Delsarte–Yudin bounds for 38 particles on the sphere S³ with the exponential repulsion exp(−2.5r)

N = 38 classical particles lie on the unit sphere in ℝ⁴, and r is the chord between two. The energy E sums exp(−2.5r) over all 703 pairs, and E₀ is its minimum.

Bounds are rounded outwards (lower ones down, upper ones up). Gaps come from the printed bounds, and shares of the gap are rounded so that they add up.

Write exp(−2.5r) as f(t), with t = x·y = 1 − r²/2. The zonal polynomials of S³ are P₁ = t, P₂ = (4t² − 1)/3, P₃ = 2t³ − t, P₄ = (16t⁴ − 12t² + 1)/5, P₅ = (16t⁵ − 16t³ + 3t)/3, P₆ = (64t⁶ − 80t⁴ + 24t² − 1)/7, P₇ = 16t⁷ − 24t⁵ + 10t³ − t, … By the addition theorem, each structure factor S_k = 1 + (1/19) Σ_pairs P_k(t) is a sum of squares. For h = Σ c_k P_k,
E = 722 c₀ − 19 h(1) + Σ_pairs (f − h) + 19 Σ_(k≥1) c_k S_k,
so E₀ ≥ 722 c₀ − 19 h(1) if h ≤ f and c₁, c₂, … ≥ 0.

Where should h touch f? The uniform moments are ⟨t^j⟩ = 0, 1/4, 0, 1/8, 0, 5/64, 0, … If S₁ to S_m vanished, a particle's 37 partners would have Σ t^j = 38⟨t^j⟩ − 1 = −1, 17/2, −1, 15/4, −1, 63/32, −1, … up to j = m. Rule m, the Gauss or Radau quadrature for these sums, puts w partners at each root t of a polynomial. As f's derivatives are nonnegative, its Hermite interpolant there is an h ≤ f. Each has c_k ≥ 0, and proves E₀ ≥ 19 Σ w f. The last column is the rule's own 1 + Σ w P_(m+1)(t), which no real configuration can make negative. All entries are calculated from the unrounded t and w.
m | polynomial | t (w) | f(t) | lower bound | S_(m+1)
1 | 37t + 1 | −1/37 (37) | 0.02779 | 19.5 | −11
2 | (t + 1)(24t − 5) | −1 (7.21), 5/24 (29.79) | 0.006738, 0.04303 | 25.28 | −12
3 | 22t² + 2t − 5 | −0.524 (17.79), 0.433 (19.21) | 0.01271, 0.06986 | 29.79 | −5.5
4 | (t + 1)(30t² − 6t − 5) | −1 (2.45), −0.320 (19.66), 0.520 (14.89) | 0.006738, 0.01721, 0.08641 | 31.187 | −5.1
5 | 24t³ + 6t² − 10t − 1 | −0.738 (8.13), −0.097 (17.43), 0.585 (11.43) | 0.009456, 0.02467, 0.1024 | 31.883 | −1.8
6 | (t + 1)(144t³ + 6t² − 54t − 1) | −1 (0.89), −0.624 (9.78), −0.018 (15.85), 0.601 (10.47) | 0.006738, 0.01104, 0.02821, 0.1073 | 32.0025 | 0.66
At m = 7, 64t⁴ + 80t³ − 18t² − 30t − 1 has a root outside (−1, 1). Rule 6 has S₈ = 6.3, S₉ = −0.52, S₁₀ = −0.82, S₁₁ = 0.33, S₁₂ = 1.8.

For an explicit h of degree 6, round the nodes to −1, −0.6, −0.6, 0, 0, 0.6, 0.6 (doubled where h is tangent). Calculated unrounded and shown to 7 decimals, f's divided differences are
order 0: 0.0067379, 0.0114229, 0.0114229, 0.0291432, 0.0291432, 0.1068779, 0.1068779
order 1: 0.0117124, 0.015964, 0.0295338, 0.0515184, 0.1295579, 0.2987329
order 2: 0.010629, 0.0226164, 0.0366409, 0.1300659, 0.2819583
order 3: 0.0119874, 0.0233741, 0.0778541, 0.2531541
order 4: 0.0113867, 0.0454, 0.1460833
order 5: 0.0212583, 0.0839027
order 6: 0.0391528
h = 0.0067379 + 0.0117124(t + 1) + 0.010629(t + 1)(t + 0.6) + 0.0119874(t + 1)(t + 0.6)² + 0.0113867(t + 1)(t + 0.6)²t + 0.0212583(t + 1)(t + 0.6)²t² + 0.0391528(t + 1)(t + 0.6)²t²(t − 0.6)
= 0.0291432 + 0.0515184t + 0.0539606t² + 0.0476491t³ + 0.0675517t⁴ + 0.0839027t⁵ + 0.0391528t⁶
= 0.0541361 + 0.1015626 P₁ + 0.0949858 P₂ + 0.0657759 P₃ + 0.0364039 P₄ + 0.0157318 P₅ + 0.0042823 P₆.
Here f − h = (t + 1)(t + 0.6)²t²(t − 0.6)² f⁽⁷⁾(ξ)/5040 ≥ 0, h(1) = 0.372878 and E₀ ≥ 32.001.

Rule 6 violates S₉ ≥ 0. Linear programs go further, with h ≤ f proved in interval arithmetic.
degree | k > 6 held at S_k ≈ 0 | nearest shells t (w) with w ≥ 0.01, uncertified | lower bound | next S_k ≤ −0.002 (k ≤ 22) | seconds
9 | 9 | −0.617 (9.75), −0.016 (15.76), 0.602 (10.45) | 32.0044 | S₁₀ = −1.4 | 0.04
10 | 9, 10 | −0.386 (3.82), 0.007 (14.5), 0.604 (10.31) | 32.0128 | S₁₁ = −0.80 | 0.04
11 | 9, 10, 11 | −0.234 (5.08), 0.035 (12.28), 0.605 (10.22) | 32.0175 | S₁₈ = −0.51 | 0.04
18 | 9, 10, 11, 18 | −0.225 (5.22), 0.037 (12.08), 0.605 (10.21) | 32.0177 | – | 0.06

The best of 1000 numerical descents has, numerically, 5 kinds of site (12 + 8 + 6 + 6 + 6), with t from −1 to 0.695. Its verified energy gives 32.0177 ≤ E₀ ≤ 32.0862. Random positions average 40.736, so the correlation energy (the amount that the upper bound saves) is 8.650. Relative to the correlation energy, the gap is 146% at degree 1, 79% at 2, 27% at 3, 10% at 4, 2.3% at 5, 0.97% at 6, 0.95% at 9, 0.85% at 10, 0.79% at 11 and 0.79% at 18.

Of the remaining gap of 0.0685, Σ (f − h) supplies 49.6% (all shares are uncertified, and from unrounded values). Here the trial's pairs are assigned to the relaxed optimum's nearest shell in t:
r | partners, relaxed | partners, trial | share of gap
0.889 | 10.2 | 10.11 | 37.3%
1.388 | 12.1 | 10.42 | 8.8%
1.565 | 5.22 | 7.26 | 0.5%
1.815 | 8.54 | 7.16 | 0.7%
1.979 | 0.44 | 1.74 | 2.3%
2.000 | 0.50 | 0.32 | under 0.1%
The S_k supply 50.4%, with 3.7% from those that the next table leaves out. Forbidding P_k at degree 18 adds the last column to the relative gap. A 0 means zero within the solvers' tolerance.
k | c_k | relaxed S_k | trial S_k | share of gap | loss
1 | 0.101 | 0 | 1.1×10⁻⁹ | under 0.1% | 279%
2 | 0.0942 | 0 | 0.00047 | 1.2% | 126%
4 | 0.0354 | 0 | 0.012 | 12.2% | 23%
5 | 0.0149 | 0 | 0.0034 | 1.4% | 8.4%
6 | 0.00384 | 0 | 0.11 | 12.1% | 0.96%
7 | 0 | 1.1 | 1.8 | 0% | 0
8 | 0 | 5.1 | 3.5 | 0% | 0
9 | 0.000657 | 0 | 0.48 | 8.8% | 0.059%
10 | 0.000764 | 0 | 0.52 | 11.0% | 0.13%

No slack term can exceed the gap, so a ground state has every r ≥ 0.42 (by interval bounds on the last f − h; the trial's least is 0.781) and S₁ ≤ 0.0685/(19c₁) ≤ 0.036, or |Σx| ≤ 1.2.